The equation of state of the pair-hopping model on the rectangular lattice

Spin-½ electrons move on an infinite two-dimensional lattice. The bond vectors, in the lattice basis, are of two types:
  α (chains): (1,0), with t = 1, W = −2
  β (between chains): (0,1), with t = 0.5, W = −0.5
Each site has four bonds.

  H = Σ_bonds [−t T_ij − W P_ij],

with T_ij = Σ_σ (c†_iσ c_jσ + h.c.), n_i = n_i↑ + n_i↓ and P_ij = c†_i↑ c†_i↓ c_j↓ c_j↑ + h.c. Let e(n) be the ground-state energy per site at n electrons per site. What do bounds on it prove about the chemical potential, the charge gap at n = 1 and phase separation?

Bounds are rounded outwards (lower ones down, upper ones up), the lines' intercepts down and trial values Φ up; a tiny safety margin can shift even round values. Percentages come from the printed numbers.

Lower bounds come from Anderson's argument. In a symmetry-averaged state equivalent terms have equal means, so one cell of H − μ Σ n_i has the same mean as any cluster operator h with the same total coefficient for each type of term. That mean is at least the lowest level of h over all particle numbers. The coefficients are optimized on the sites 01 10 11 21, and then on 01 10 11 12 20 21 22 31, there with T_ij and S_i·S_j allowed on further pairs (S_i the spin at i), in 4 s a point. Sites are named by position, so 10 is the site at (1,0). Upper bounds are from mean-field states or strips in matrix-product states of bond dimension up to 64. The gap between the two is given relative to the energy that the upper bound gains over uncorrelated sites, filled at random. These have energy 0.

At n = 1, with sites numbered from 1 as listed, the coefficients on four sites round to
  h = −(T_13 + T_34)/2 − 0.5 T_23 + 2(P_13 + P_34)/2 + 0.5 P_23.
With 0, 1, 2, … electrons the lowest levels are about 0.00, −0.87, −1.758, −1.71, −1.782, −1.71, −1.758, −0.87, 0.00. The proved minimum gives e ≥ −1.7825 ≥ −1.783.

The table's other lower bounds, including all those on 8 sites, come from separate certificates that are not shown. Unless stated otherwise, what follows uses the better lower bound in each row. Each certificate holds at every density, as a line of slope μ below e(n).
n | lower bound, 4 sites | lower bound, 8 sites | upper bound | gap | the better bound's line
1/3 | −0.942 | −0.870 | −0.724 | 20% | −0.221 − 1.948n
1/2 | −1.325 | −1.186 | −0.998 | 19% | −0.429 − 1.514n
2/3 | −1.595 | −1.413 | −1.214 | 16% | −0.602 − 1.217n
3/4 | −1.691 | −1.507 | −1.294 | 16% | −0.792 − 0.954n
1 | −1.783 | −1.628 | −1.395 | 17% | −1.628
4/3 | −1.595 | −1.413 | −1.214 | 16% | −3.036 + 1.217n
3/2 | −1.325 | −1.186 | −0.998 | 19% | −3.564 + 1.585n
5/3 | −0.942 | −0.870 | −0.724 | 20% | −4.117 + 1.948n
7/4 | −0.751 | −0.706 | −0.573 | 23% | −5.274 + 2.61n
Exactly, e(0) = 0 and e(2) = 0.

Since e is convex, its slopes on either side of n lie between those of any chords to a lower and a higher density. The best chords give:
  n = 1/3: μ ≥ (−0.870 − 0)/(1/3) ≥ −2.61 and μ ≤ (−1.214 + 0.870)/(1/3) ≤ −1.03
  n = 1/2: μ ≥ (−1.186 − 0)/0.5 ≥ −2.38 and μ ≤ (−1.294 + 1.186)/0.25 ≤ −0.43
  n = 2/3: μ ≥ (−1.413 + 0.724)/(1/3) ≥ −2.07 and μ ≤ (−1.395 + 1.413)/(1/3) ≤ 0.06
  n = 3/4: μ ≥ (−1.507 + 0.724)/(5/12) ≥ −1.88 and μ ≤ (−1.395 + 1.507)/0.25 ≤ 0.45
  n = 1: μ ≥ (−1.628 + 1.214)/(1/3) ≥ −1.25 and μ ≤ (−1.214 + 1.628)/(1/3) ≤ 1.25
  n = 4/3: μ ≥ (−1.413 + 1.395)/(1/3) ≥ −0.06 and μ ≤ (−0.573 + 1.413)/(5/12) ≤ 2.02
  n = 3/2: μ ≥ (−1.186 + 1.395)/0.5 ≥ 0.41 and μ ≤ (0 + 1.186)/0.5 ≤ 2.38
  n = 5/3: μ ≥ (−0.870 + 1.214)/(1/3) ≥ 1.03 and μ ≤ (0 + 0.870)/(1/3) ≤ 2.61
  n = 7/4: μ ≥ (−0.706 + 1.214)/(5/12) ≥ 1.21 and μ ≤ (0 + 0.706)/0.25 ≤ 2.83
The charge gap at n = 1, the jump of the slope, is at most 1.25 + 1.25 = 2.5. Chords cannot show that it is positive.

If two densities coexist, e is linear between them. That rules out these pairs, and any that enclose them:
  0 and 2/3: mixed with weights 1/2 and 1/2, they have energy at least −0.707, but e(1/3) ≤ −0.724;
  1/2 and 4/3: mixed with weights 2/5 and 3/5, they have energy at least −1.323, but e(1) ≤ −1.395;
  2/3 and 3/2: mixed with weights 3/5 and 2/5, they have energy at least −1.323, but e(1) ≤ −1.395;
  3/4 and 5/3: mixed with weights 4/11 and 7/11, they have energy at least −1.102, but e(4/3) ≤ −1.214;
  4/3 and 2: mixed with weights 3/8 and 5/8, they have energy at least −0.530, but e(7/4) ≤ −0.573.

At a given μ the density minimizes e − μn. A line a + sn and a trial value Φ of e − μn then require a + (s − μ)n ≤ Φ.
  At μ = −1 the state with n = 2/3 reaches −0.547, so n ≥ (−0.547 + 0.221)/(−1.948 + 1) ≥ 0.34 and n ≤ (−0.547 + 1.628)/(0 + 1) ≤ 1.09.
  At μ = 0 the state with n = 1 reaches −1.395, so n ≥ (−1.395 + 0.602)/(−1.217) ≥ 0.65 and n ≤ (−1.395 + 3.036)/1.217 ≤ 1.35.
  At μ = 1 the state with n = 4/3 reaches −2.547, so n ≥ (−2.547 + 1.628)/(0 − 1) ≥ 0.91 and n ≤ (−2.547 + 4.117)/(1.948 − 1) ≤ 1.66.
  At μ = 1.5 the state with n = 3/2 reaches −3.248, so n ≥ (−3.248 + 1.628)/(0 − 1.5) ≥ 1.08 and n ≤ (−3.248 + 5.274)/(2.61 − 1.5) ≤ 1.83.